Is the CCSD density matrix that of any state? Phosphorus trichloride (PCl₃) with P–Cl1 at 3 Å, (6e, 6o)

The model geometry is C3v, with these bond lengths in Å: each P–Cl 2.06. Angle: Cl1–P–Cl2 101°. From there P–Cl1 is set to 3 Å, the pieces moving rigidly. H is the Coulomb Hamiltonian of 6 electrons in the 6 natural orbitals of a ¹A′ CASSCF/cc-pVDZ solution, with 30 inner orbitals (19 a′, 11 a″) kept full. This finite model is defined by its integrals in double precision, and its lower bounds say nothing about the continuum.

Orbitals (Cs labels; main atomic weights; outer means beyond the valence shells):
1 (a″): σ(P–Cl2, P–Cl3); Cl2/Cl3 3p 70%, P 3p 28%
2 (a′): on P; P 3s 59%, P 3p 28%
3 (a′): σ(P–Cl1); Cl1 3p 60%, P 3p 37%
4 (a′): σ*(P–Cl1); P 3p 55%, Cl1 3p 37%
5 (a″): σ*(P–Cl2, P–Cl3); P 3p 60%, Cl2/Cl3 3p 21%, non-valence 14%
6 (a′): partly outer

The determinant Φ with occupations |222000⟩ lies at −1719.2064 hartree. E is H's lowest singlet eigenvalue, in millihartree (mEh) from there, and −E will be called the correlation energy. Which positivity conditions do the CCSD moments break, and does that take the CCSD energy below E?

Energy bounds are rounded outwards (lower ones down, upper ones up), and the Hartree–Fock, MP2, CCSD and CCSD(T) energies towards E. The bounds' gaps, and the percentages that follow, come from the printed numbers.

⟨H⟩ is linear in the one- and two-electron density matrices (the moments), so its minimum under conditions that every state obeys is a lower bound, here certified in interval arithmetic. The minimizing moments are called the optimum. With annihilators a, occupations n = a†a and their total N, ⟨B†B⟩ ≥ 0 for any linear combination B of monomials aa (D), a†a† (Q) or a†a (G). For aaa (T1) or a†aa (T2), the three-electron terms cancel in ⟨B†B + BB†⟩ ≥ 0. The moments are spin-invariant, and obey the sum rules ⟨X(N − 6)⟩ = ⟨XS_z⟩ = 0 for X = 1 or a†a.

Full CI (95 ¹A′ functions) gives a state Ψ with the leading weights |222000⟩ 0.845, |220200⟩ 0.125, |202020⟩ 0.0083, |211101⟩ 0.0079, |202002⟩ 0.0036, |202200⟩ 0.0016. Ψ proves E ≤ −79.232 and is numerically exact, so a lower bound's gap to that is its own slack. MP2, CCSD (iterated from the CISD amplitudes) and CCSD(T) are floating-point values for the same H, on the restricted Hartree–Fock solution that Φ relaxes to. Its HOMO–LUMO gap is 0.33 hartree. In mEh from Φ, it lies at −4.813, MP2 at −46.102, CCSD at −78.994 and CCSD(T) at −79.295.

The CCSD moments are symmetrized matrix elements between its left (Λ) and right states. They obey the sum rules and give its energy, but since the two states differ, squares need not be positive. Like the optima, they are uncertified. In this selection, n with no arrow counts both spins, and S is an orbital's spin.
rounded mean of | Ψ | CCSD | DQG+T1+T2 | DQG
n₁ | 1.994 | 1.995 | 1.994 | 1.987
n₂ | 1.956 | 1.957 | 1.956 | 1.954
n₃ | 1.734 | 1.734 | 1.734 | 1.729
n₄ | 0.268 | 0.268 | 0.268 | 0.273
n₅ | 0.028 | 0.027 | 0.028 | 0.032
n₆ | 0.020 | 0.020 | 0.020 | 0.025
a†₄↑a†₄↓a₃↓a₃↑ | −0.331 | −0.331 | −0.331 | −0.332
a†₅↑a†₅↓a₂↓a₂↑ | −0.097 | −0.097 | −0.097 | −0.109
a†₆↑a†₆↓a₂↓a₂↑ | −0.065 | −0.066 | −0.065 | −0.073
S₂·S₃ | −0.005 | −0.005 | −0.005 | −0.002
S₂·S₄ | −0.004 | −0.004 | −0.004 | −0.002

An eigenvalue is the least value of a condition's mean square over B with coefficients of norm 1. For the CCSD moments:
condition | eigenvalue | its operator B
D | −0.00045 | 0.63 a₅↓a₅↑ + 0.60 a₆↓a₆↑ − 0.45 a₄↓a₄↑ − 0.16 a₃↓a₃↑ + …
Q | −0.00029 | 0.57 a†₂↑a†₃↓ − 0.57 a†₂↓a†₃↑ − 0.50 a†₂↑a†₂↓ − 0.22 a†₁↑a†₁↓ − 0.18 a†₃↑a†₃↓ + …
G | −0.00031 | 0.45 a†₂↑a₆↑ + 0.45 a†₂↓a₆↓ + 0.30 a†₂↑a₄↑ + 0.30 a†₂↓a₄↓ − 0.28 a†₃↑a₄↑ + …
T1 | −0.00019 | 0.85 a₅↓a₅↑a₁↑ − 0.32 a₄↓a₄↑a₁↑ − 0.26 a₅↑a₄↑a₃↓ + 0.22 a₅↑a₄↓a₃↑ − 0.11 a₃↓a₃↑a₁↑ + …
T2 | −0.0011 | 0.47 n₄↑a₃↑ + 0.47 n₄↓a₃↑ − 0.41 a†₃↓a₄↓a₄↑ − 0.23 n₃↓a₃↑ − 0.21 n₂↓a₂↑ + …

CCSD violates D, for example on orbitals 2 [on P], 3 [σ(P–Cl1)], 4 [σ*(P–Cl1)] and 6 [partly outer]. Take B₁ = a₃↑a₂↑ and B₂ = a₆↑a₄↑.
rounded mean of | Ψ | CCSD
B₁†B₁ = n₂↑n₃↑ | 0.84815 | 0.84599
B₂†B₂ = n₄↑n₆↑ | 0.00158 | 0.00076
B₁†B₂ = a†₂↑a†₃↑a₆↑a₄↑ | 0.02609 | 0.02606
In the last column the cross term's size exceeds the Cauchy–Schwarz limit √(0.84599×0.00076) = 0.02536. For B = B₁ − 29B₂, ⟨B†B⟩ = 0.84599 + 841×0.00076 − 58×0.02606 = −0.02633, against 0.66371 in Ψ.

CCSD violates Q, for example on orbitals 2 [on P], 3 [σ(P–Cl1)], 4 [σ*(P–Cl1)] and 6 [partly outer]. Take B₁ = a†₄↑a†₆↑ and B₂ = a†₂↑a†₃↑.
rounded mean of | Ψ | CCSD
B₁†B₁ = (1−n₄↑)(1−n₆↑) = 1 − n₄↑ − n₆↑ + n₄↑n₆↑ | 0.85779 | 0.85694
B₂†B₂ = (1−n₂↑)(1−n₃↑) = 1 − n₂↑ − n₃↑ + n₂↑n₃↑ | 0.00292 | 0.00074
B₁†B₂ = a₆↑a₄↑a†₂↑a†₃↑ = a†₂↑a†₃↑a₆↑a₄↑ | 0.02609 | 0.02606
In the last column the cross term's size exceeds the Cauchy–Schwarz limit √(0.85694×0.00074) = 0.02518. For B = B₁ − 29B₂, ⟨B†B⟩ = 0.85694 + 841×0.00074 − 58×0.02606 = −0.03220, against 1.80029 in Ψ.

CCSD violates G, for example on orbitals 1 [σ(P–Cl2, P–Cl3)], 2 [on P], 3 [σ(P–Cl1)], 4 [σ*(P–Cl1)] and 5 [σ*(P–Cl2, P–Cl3)]. Take B₁ = a†₄↑a₁↓, B₂ = a†₂↑a₅↓ and B₃ = a†₃↑a₅↓.
rounded mean of | Ψ | CCSD
B₁†B₁ = n₁↓(1−n₄↑) = n₁↓ − n₁↓n₄↑ | 0.863859 | 0.863740
B₂†B₂ = (1−n₂↑)n₅↓ = n₅↓ − n₂↑n₅↓ | 0.010881 | 0.010752
B₃†B₃ = (1−n₃↑)n₅↓ = n₅↓ − n₃↑n₅↓ | 0.002653 | 0.000918
B₁†B₂ = a†₁↓a₄↑a†₂↑a₅↓ = a†₁↓a†₂↑a₅↓a₄↑ | −0.002683 | −0.002698
B₁†B₃ = a†₁↓a₄↑a†₃↑a₅↓ = a†₁↓a†₃↑a₅↓a₄↑ | 0.014075 | 0.012671
B₂†B₃ = −n₅↓a†₃↑a₂↑ | 0.002566 | 0.002804
For B = B₁ + 14B₂ − 54B₃, the last column gives ⟨B†B⟩ = 0.863740 + 196×0.010752 + 2916×0.000918 − 28×0.002698 − 108×0.012671 − 1512×0.002804 = −0.035640, against 5.257667 in Ψ.

The lower bounds L are:
conditions | L | gap over −E | seconds
DQ | −140.880 | 78% | 0.04
DQG | −84.900 | 7.2% | 0.07
DQG+T1 | −80.503 | 1.6% | 0.1
DQG+T1+T2 | −79.301 | 0.087% | 0.6
Each comes with an identity ⟨H⟩ − L = a sum of squares, which holds for any moments that obey the sum rules. Split by condition, the certificates found give, in mEh:
certificate | moments | D | Q | G | T1 | T2 | rounding | ⟨H⟩ − L
DQ | Ψ | 25.470 | 36.176 | – | – | – | 0.002 | 61.648
DQ | CCSD | 25.482 | 36.404 | – | – | – | 0.000 | 61.886
DQG | Ψ | 0.881 | 0.587 | 4.199 | – | – | 0.001 | 5.668
DQG | CCSD | 0.893 | 0.663 | 4.350 | – | – | 0.000 | 5.906
DQG+T1 | Ψ | 0.090 | 0.081 | 0.367 | 0.731 | – | 0.002 | 1.271
DQG+T1 | CCSD | 0.066 | 0.137 | 0.557 | 0.750 | – | −0.001 | 1.509
DQG+T1+T2 | Ψ | 0.003 | 0.005 | 0.005 | 0.000 | 0.055 | 0.001 | 0.069
DQG+T1+T2 | CCSD | 0.016 | 0.016 | 0.027 | 0.000 | 0.249 | −0.001 | 0.307

CCSD is at least 0.238 mEh above E (about 0.30% of −E), although no state has its moments. CCSD(T) lies within the last pair of printed bounds, which do not say on which side of E it is. MP2 is at least 33.130 mEh above E (about 42% of −E).